Two electrons on a sphere, between two solvable couplings

Two electrons on the surface of a sphere in ℝ³ have H = −½(∇₁² + ∇₂²) + V, with V = 10/r along the chord r, for unit radius. For a radius of 10 bohr the energy is E/100 hartree. E is the lowest level of symmetry ¹S, whose states are functions of r alone.

Bounds are rounded outwards (lower ones down, upper ones up), and λ's fraction of the way between the solvable couplings is rounded down. Relative errors come from the printed numbers.

Write the state as f(r) times the free state with orbital momenta 0 and 0. On f, H = K + V, and means ⟨…⟩ have the weight r on [0, 2]. Here Krᵏ = ¼k(k + 2) rᵏ − k² rᵏ⁻². With V = λ/r and ε = E, f = Σcₖrᵏ needs k²cₖ = λcₖ₋₁ + [¼(k − 2)k − ε]cₖ₋₂, with c₀ = 1.

To end at degree 4 the series needs ε = 6, and then c₁ = λ, c₂ = −3/2 + (1/4)λ², c₃ = −(3/4)λ + (1/36)λ³, c₄ = 3/8 − (7/64)λ² + (1/576)λ⁴ and c₅ = (33/400)λ − (11/1600)λ³ + (1/14400)λ⁵. The largest zero of c₅, λ² = 99/2 + √(5049/4), λ ≈ 9.221071, gives the nodeless ground state f ≈ 1 + 9.221r + 19.76r² + 14.86r³ + 3.627r⁴.

To end at degree 5 the series needs ε = 35/4, and then c₁ = λ, c₂ = −35/16 + (1/4)λ², c₃ = −(163/144)λ + (1/36)λ³, c₄ = 945/1024 − (203/1152)λ² + (1/576)λ⁴, c₅ = (12133/46080)λ − (121/9600)λ³ + (1/14400)λ⁵ and c₆ = −1155/16384 + (34463/1658880)λ² − (1001/2073600)λ⁴ + (1/518400)λ⁶. The largest zero of c₆, λ ≈ 14.01242, gives likewise f ≈ 1 + 14.01r + 46.90r² + 60.56r³ + 33.25r⁴ + 6.526r⁵.

ε(λ) is concave, being a minimum of linear functions, and λ = 10 lies at least 0.16256 of the way from 9.221071 to 14.01242, so ε ≥ 6 + 0.16256 × 11/4 ≥ 6.4470. The two exact states, used as trial states, give the tangents 6 + 0.778929 × 0.582634 ≤ 6.4539 and 35/4 − 4.01242 × 0.566924 ≤ 6.4753, whose slopes are their means of 1/r.

At λ = 10 itself, take ε = 6.41, the best from a scan, and stop at degree 5, working with exact coefficients and rounding only for display:
f ≈ 1 + 10r + 23.3975r² + (473/24)r³ + 5.8688r⁴ + 0.25054r⁵
(K + V − 6.41)f ≈ 0.09923r⁴ + 0.5863r⁵.
Both are positive, so Barta gives ε ≥ 6.41.
With 6.58 and degree 4:
f ≈ 1 + 10r + 23.355r² + (701/36)r³ + 5.4848r⁴
(K + V − 6.58)f ≈ −0.2587r³ − 3.181r⁴.
Their signs differ everywhere, so the mean energy is lower and ε ≤ 6.58.

⟨Krᵏ⟩ = 0 and ⟨r⟩ = 4/3 give ⟨r²⟩ = 2, ⟨r³⟩ = 16/5, ⟨r⁴⟩ = 16/3, ⟨r⁵⟩ = 64/7, ⟨r⁶⟩ = 16, ⟨r⁷⟩ = 256/9 and ⟨r⁸⟩ = 256/5, and so on. So Barta's unrounded f has ⟨f²⟩ ≈ 36695, mean 6.41 + 0.0425342 and variance 9.83×10⁻⁵. The series ends at degree 5 with one change of sign at λ ≈ 7.085, where the second level is therefore at least 35/4, and it rises with λ, so Temple subtracts 9.83×10⁻⁵/(35/4 − 6.4525342).

Against the estimate ε ≈ 6.45251233 from 14 powers:
method | ε | relative error
chord | ≥ 6.4470 | 0.085%
series of degree 5 | ≥ 6.41 | 0.66%
Temple | ≥ 6.452491 | 0.00033%
better tangent | ≤ 6.4539 | 0.022%
series of degree 4 | ≤ 6.58 | 2.0%
mean of Barta's f | ≤ 6.452535 | 0.00035%
Hence 6.452491 ≤ E ≤ 6.452535.